XY tree of six spins with a mode that reaches three spins

With Pauli matrices X, Y, Z, and no cut-off on the quanta, whose energy is the unit,
H = h + a†a + gV(a + a†), g = 0.3,
h = 0.25(X₁ + X₂ + X₃ + X₄ + X₅ + X₆) + 0.25(X₁X₂ + Y₁Y₂ + X₂X₃ + Y₂Y₃ + X₃X₄ + Y₃Y₄ + X₃X₆ + Y₃Y₆ + X₄X₅ + Y₄Y₅),
V = Z₄ + Z₅ + Z₆.
Enclose the lowest energy E.

Bounds are rounded outwards (lower ones down, upper ones up). Gaps come from the printed numbers.

h has the lowest level −1.8173. With |A|² = A†A, dropping |a + gV|² leaves h − 0.09V² ≥ −2.148, where
V² = 3 + 2(Z₄Z₅ + Z₄Z₆ + Z₅Z₆).
The bound ignores the commutators
C = [h, V] = −0.5i(Y₄ + Y₅ + Y₆) − 0.5i(X₃Y₄ − Y₃X₄ + X₃Y₆ − Y₃X₆),
D = [V, C] = −X₄ − X₅ − X₆ − X₃X₄ − Y₃Y₄ − X₃X₆ − Y₃Y₆,
C†C = 1.75 + X₃ − 0.5(Z₃Z₄ + Z₃Z₆ − Y₄Y₅ − X₄X₆ − Y₅Y₆) + Y₄Y₆ + 0.5(X₃Y₄Y₅ − Y₃X₄Y₅ − Y₃X₄Y₆ − Y₃Y₄X₆ + X₃Y₅Y₆ − Y₃Y₅X₆) + X₃Y₄Y₆.

Eigenstates have ⟨[H, Va]⟩ = ⟨(C − V)a − gV²⟩ = 0. Adding cg times this and its adjoint turns the square into |a + g(1 − c)V − gcC|², and leaves h − g²[(1 + c²)V² − c(1 − c)D + c²C†C]. Its lowest level, a lower bound on E for any c, is at least −2.135 at c = 0.05, −2.126 at 0.1, −2.122 at 0.15, −2.124 at 0.2 and −2.130 at 0.25 (near the best of eleven values tried, 30 ms in all). For c = 0.15 the operator is
h − 0.092025V² + 0.011475D − 0.002025C†C = −0.27961875 + 0.25(X₁ + X₂) + 0.247975X₃ + 0.238525(X₄ + X₅ + X₆) + 0.25(X₁X₂ + Y₁Y₂ + X₂X₃ + Y₂Y₃ + X₄X₅) + 0.238525(X₃X₄ + Y₃Y₄ + X₃X₆ + Y₃Y₆) + 0.0010125(Z₃Z₄ + Z₃Z₆ − X₄X₆ − Y₅Y₆) + 0.2489875Y₄Y₅ − 0.18405(Z₄Z₅ + Z₄Z₆ + Z₅Z₆) − 0.002025Y₄Y₆ − 0.0010125(X₃Y₄Y₅ − Y₃X₄Y₅ − Y₃X₄Y₆ − Y₃Y₄X₆ + X₃Y₅Y₆ − Y₃Y₅X₆) − 0.002025X₃Y₄Y₆.

The adiabatic bound works with the coordinate q = (a + a†)/2 instead. The zero-point energy of an oscillator of frequency κ gives a†a ≥ (1 − κ²)q² − (1 − κ)/2, and what is left can be minimized at each q. The lowest level of h + 0.6qV is concave in q, so it lies above its chords, and its slope is at most 1.8 in size. At q = 0, ±0.2, …, ±1.2 it is at least −1.818, −1.886, −2.061, −2.317, −2.615, −2.934, −3.265. With κ = 0.3 the worst piece is −1.339 − 1.595q + 0.91q² − 0.35, at q ≈ 0.876, so E ≥ −2.388. A finer and wider grid gives −2.386 at κ = 0.3, and a coherent state at q = 0.75 gives E ≤ −1.975.

Ritz gives −1.968 with 1 quantum, −2.030 with 2, −2.0592 with 4 and −2.0605913 with 8. From below, E ≥ x if every 64×64 pivot Fₙ = h + n − x − (n + 1)g²VFₙ₊₁⁻¹V is positive, where a completed square shows Fₙ ≥ n/2 for large n. With that and Ritz at 16 quanta, E is in [−2.0605917, −2.0605916] (0.1 s). Relative to the shift from h's level (≈ 0.243) the gaps are 36% (square), 25% (commutator) and 134% (adiabatic).

uncertified means | h | V² | D | C†C
lowest level at c = 0 | −1.66 | 5.42 | 3.60 | 1.53
at c = 0.15 | −1.64 | 5.62 | 3.41 | 1.45
Ritz state, with ⟨a†a⟩ ≈ 0.39 | −1.57 | 5.73 | 2.97 | 1.83

As g varies, with the lower bounds on the left:
g | square | commutator (c) | adiabatic (κ) | E | coherent state
0.075 | −1.831 | −1.829 (0.2) | −1.849 (0.94) | [−1.826, −1.825] | −1.817
0.15 | −1.874 | −1.866 (0.2) | −1.933 (0.8) | [−1.854, −1.853] | −1.817
0.225 | −1.966 | −1.948 (0.2) | −2.099 (0.55) | [−1.915, −1.914] | −1.818
0.3 | −2.148 | −2.122 (0.15) | −2.386 (0.3) | [−2.061, −2.060] | −1.975
0.45 | −2.938 | −2.926 (0.05) | −3.332 (0.15) | [−2.880, −2.879] | −2.866
0.6 | −4.276 | −4.270 (0.03) | −4.724 (0.1) | [−4.246, −4.245] | −4.241